The saturation field of the spin-3/2 Heisenberg chain with biquadratic exchange

Each site n ∈ ℤ has a spin Sₙ of length 3/2 (ħ = 1), and

H = H₀ − h Sᶻ_total, with H₀ = Σₙ [Sₙ·Sₙ₊₁ − 0.1 (Sₙ·Sₙ₊₁)²].

Bracket h_sat, the least h at which the polarized state is a ground state.

Bounds and percentage ranges are rounded outwards (lower ends down, upper ends up), sometimes with a tiny safety margin. Excesses come from the printed numbers.

The polarized state has ⟨H₀⟩ = 9/4 − 0.1 × 81/16 = 1.74375 per site. A magnon (one spin lowered by a step) of momentum k costs h + T(k), with T(k) = −2.55 + 2.55 cos k.

With u = cos k, h + T = h + 2.55u − 2.55. This is h at k = 0 and h − 5.1 at k = π. Over all k, the largest root in h occurs at k = π. Below it a magnon lowers the energy, so h_sat ≥ h₁ = 5.1, where h + T = 2.55(u + 1).

N magnons that change H₀ by E prove h_sat ≥ −E/N. A site named twice is lowered twice. On Bloch sums of the magnon pairs S₁S₁, S₁S₂, S₁S₃ and S₁S₄ with momentum 0, H₀ changes by [[−6.3, 2.1√3, 0, 0], [2.1√3, −4.65, 2.55, 0], [0, 2.55, −5.1, 2.55], [0, 0, 2.55, −5.1]], with lowest level at most −10.0175, so h_sat ≥ 5.0087, not yet above h₁. Each row below limits the span from the first magnon to the last, in sites, which cramps the larger N.

N | greatest span | states | momentum | mean span | h_sat ≥ | above h₁?
2 | 48 | 49 | 0 | 3.6 | 5.1216 | yes
3 | 24 | 325 | π | 9.0 | 5.1196 | yes
4 | 12 | 454 | 0 | 7.3 | 5.0897 | no
5 | 8 | 478 | π | 5.9 | 4.9644 | no
6 | 6 | 392 | 0 | 5.0 | 4.6843 | no

The two magnons favour S₁S₂ (19%), S₁S₁ (16%) and S₁S₃ (15%), with the rest spread over other configurations. A matrix-product state of bond dimension 16 has ⟨H₀⟩ ≤ 0.78553 and ⟨Sᶻ⟩ ≥ 1.31310 per site, which gives h_sat ≥ (1.74375 − 0.78553)/(1.5 − 1.31310) ≥ 5.1269.

From above, H is the sum of the translates of

K = S₁·S₂ − (1/10) (S₁·S₂)² − h[(1/2) (Sᶻ₁ + Sᶻ₂)],

whose polarized state lies below all its states with 1, 2, 3 and 4 magnons beyond h ≈ 5.100, 5.25000, 4.600 and 2.625 respectively (no larger number needs more than the highest of these), so h_sat ≤ 5.25001. Longer runs of sites, and added terms that cancel between translates, give these upper bounds:

cluster | equal shares | best terms added | excess over 5.1269 | time
S₁S₂ | 5.25001 | 5.25001 | 2.4% | 0.06 s
S₁S₂S₃ | 5.969 | 5.208 | 1.6% | 0.1 s
S₁…S₄ | 5.972 | 5.185 | 1.1% | 0.2 s

So 5.1269 ≤ h_sat ≤ 5.185, which exceeds h₁ by 0.52 to 1.67%. The lower bound comes from the matrix-product state, and the upper from the row S₁…S₄, by separate certificates that are not printed.

With coupling g on (Sₙ·Sₙ₊₁)², and 2, 3 and 4 magnons kept within spans of only 32, 16 and 10 sites, which can understate or hide their binding:

g | h₁ | reached at | from 2 to 4 magnons | best upper bound on S₁…S₄
−0.05 | 5.55 | k = π | not needed | 5.5501
−0.15 | 4.65 | k = π | 4.9501 (N = 2) | 5.0832
−0.2 | 4.2 | k = π | 4.9306 (N = 3) | 5.1184
−0.3 | 3.3 | k = π | 5.1501 (N = 3) | 5.3244
−0.4 | 2.4 | k = π | 5.4653 (N = 3) | 5.6001